Temple and Schur bounds for Fe₃ as a sulfide-bridged triangle

Sites 1, 2 are Fe²⁺ (s = 2); site 3 is Fe³⁺ (s = 5/2). H = Σ J Sᵢ·Sⱼ over 3 bonds (model values, cm⁻¹):
J = 280 on 1–3
J = 220 on 2–3
J = 55 on 1–2
Bound E(S), the lowest energy of total spin S, and find the ground state's spin.

Bounds are rounded outwards (lower ones down, upper ones up), and the squared elements w and the terms of Schur's sum are rounded up. Errors and differences come from the printed numbers.

With S(…) summing spins, H is H₀ = 55 S₁·S₂ + 220 S(1,2)·S₃ plus V = 60 S₁·S₃. If S(1,2) has spin a, H₀ has Kambe's levels ε = −82.5 a(a+1) + 110 S(S+1) − 1292.5. Also 60 S₁·S₃ ≥ −60×2×(5/2 + 1) = −420.

By Weyl, a sector's nth level is at least its nth ε − 420; ρ is this bound for n = 2. Its first Kambe state has ⟨H⟩ = η ≥ E, where each bond of V adds J × projection factors × the dot product of the groups it joins. V's squared elements w to other states follow from 6j symbols, and only nonzero ones are listed. Temple gives E ≥ η − Σw/(ρ − η) if η < ρ. The Schur complement gives E ≥ L if L < ρ and Σ w/(ε − 420 − L) ≤ η − L.

S = 3/2, 4 multiplets: a = 4 at ε = −2530, 3 at −1870, 2 at −1375, 1 at −1045.
  η = −2530 + 60×(1/2)×(−25/2) = −2905, and ρ = −2290.
  To a = 3 at −1870: w = 60²×135/112 < 4340
  Temple: E ≥ −2905 − 4340/615 ≥ −2912.06.
  Schur: L = −2911.98 works, as 4340/621.98 ≤ 6.978 ≤ 6.98.

S = 1/2, 2 multiplets: a = 3 at ε = −2200, 2 at −1705.
  η = −2200 + 60×(1/2)×(−10) = −2500, and ρ = −2125.
  To a = 2 at −1705: w = 60²×1 = 3600
  Temple: E ≥ −2500 − 3600/375 ≥ −2509.60.
  Schur: L = −2509.37 works, as 3600/384.37 ≤ 9.366 ≤ 9.37.

Diagonalization certifies −2910.5926 ≤ E(3/2) ≤ −2910.5925. Errors from that upper end, relative to η − E ≈ −2905 + 2910.5925 = 5.5925, with Schur and Ritz keeping the lowest Kambe states exactly:
  Weyl: ≥ −2950 (705%)
  Temple: ≥ −2912.06 (26%)
  1 state: ≥ −2911.98 (25%), ≤ −2905 (100%)
  2 states: ≥ −2910.608 (0.28%), ≤ −2910.524 (1.2%)
  3 states: ≥ −2910.5927 (<0.01%), ≤ −2910.5919 (0.011%)
Second-order perturbation theory, −2905 − 4340/660 ≈ −2911.58, is too low by 18% of η − E.

For other spins Weyl gives E(5/2) ≥ −2400 from a = 4, E(7/2) ≥ −1630 from a = 4, E(9/2) ≥ −640 from a = 4, and no less for the rest. So S = 3/2 is lowest, by between −2509.37 + 2910.5925 = 401.2225 and −2500 + 2910.5926 = 410.5926 cm⁻¹.